An electron in a half disc with a harmonic potential and a Robin wall: local-energy bounds

In effective atomic units, H = −½∇² + 0.03125r² acts in the 2D continuum region r < 3, 0 < φ < π, with ∂ψ/∂r = −ψ at r = 3 and ψ = 0 on the flat part of the boundary. Bound E, the lowest level with the angular factor sin φ, from both sides. Levels are counted within that sector.

Bounds, including intermediate ones, are rounded outwards (lower ones down, upper ones up). Gaps and shortfalls come from the printed numbers.

Since 0.03125r² ≥ 0, and the lowest level without it is at least 0.4833, E ≥ 0.4833.

The angular factor is an eigenfunction of the angular Laplacian with eigenvalue −1. Put r = 3x and write the radial function as r f(x). On 0 < x < 1,
  Hf = [−16x f″ − 48f′ + 81x³ f]/(288x).
The boundary condition is f′(1) = −4f(1). If f > 0 inside, E lies between the extremes of the local energy e = Hf/f (Barta). For e to stay finite, f needs f′(0) = 0.

Degree 2 allows:
  f = 3 − 2x²,
  f′ = −4x,
  f″ = −4,
  288x·Hf = 256x + 243x³ − 162x⁵,
  e = (256 + 243x² − 162x⁴)/(864 − 576x²).
Expand both polynomials in x^j(1 − x)^(4 − j):
j | numerator | denominator | ratio
0 | 256 | 864 | 0.296
1 | 1024 | 3456 | 0.296
2 | 1779 | 4608 | 0.386
3 | 1510 | 2304 | 0.655
4 | 337 | 288 | 1.170
The denominators are positive, so f has no other zero and e is a weighted mean of the ratios. Rows 0 and 4, rounded outwards, prove 0.296 ≤ E ≤ 1.171.

Degree 5 does better:
  f = 5 − 7x² + 5x⁴ − 2x⁵,
  f′ = −14x + 20x³ − 10x⁴,
  f″ = −14 + 60x² − 40x³,
  288x·Hf = 896x − 1515x³ + 1120x⁴ − 567x⁵ + 405x⁷ − 162x⁸,
  e = (896 − 1515x² + 1120x³ − 567x⁴ + 405x⁶ − 162x⁷)/(1440 − 2016x² + 1440x⁴ − 576x⁵).
Expand both polynomials in x^j(1 − x)^(7 − j):
j | numerator | denominator | ratio
0 | 896 | 1440 | 0.6222
1 | 6272 | 10080 | 0.6222
2 | 17301 | 28224 | 0.6130
3 | 24905 | 40320 | 0.6177
4 | 20123 | 31680 | 0.6352
5 | 8685 | 13824 | 0.6283
6 | 1881 | 3168 | 0.5938
7 | 177 | 288 | 0.6146
Rows 6 and 4, rounded outwards, prove 0.5937 ≤ E ≤ 0.6352. Subdivision sharpens that to 0.6086 ≤ E ≤ 0.6231, with e least near x = 0.94.

The next level in the sector is Δ ≈ 1.39 higher. Polynomials fitted to flatten e about a numerical solution's energy, checked exactly, give:
degree | lower | upper | gap/Δ | seconds
4 | 0.576 | 0.659 | 0.060 | 0.007
6 | 0.6172 | 0.6203 | 0.0022 | 0.01
8 | 0.618724 | 0.618795 | 5.1e-5 | 0.02
10 | 0.6187589 | 0.6187600 | 7.9e-7 | 0.02

At E ≈ 0.6188 the eigenfunction's series begins 1 − 1.39x² + 0.857x⁴, and f/5 begins 1 − 1.4x² + x⁴ − 0.4x⁵. The printed f of degree 5 has ⟨r⟩ ≈ 1.972, against 1.974 for the eigenfunction (both uncertified). Its bounds are 0.010 Δ apart, while its mean energy is only 6.3e-6 Δ above E (from unrounded values). The comparison bound falls short of the best upper bound by 0.097 Δ (potential's minimum).

The sector's lowest level of H + gr² is concave in g, with slope ⟨r²⟩. Local-energy bounds put it above 0.6229849 at g = 0.001, above 0.6145272 at g = −0.001 and below 0.6187595 at g = 0. The two chords give 4.2254 ≤ ⟨r²⟩ ≤ 4.2323.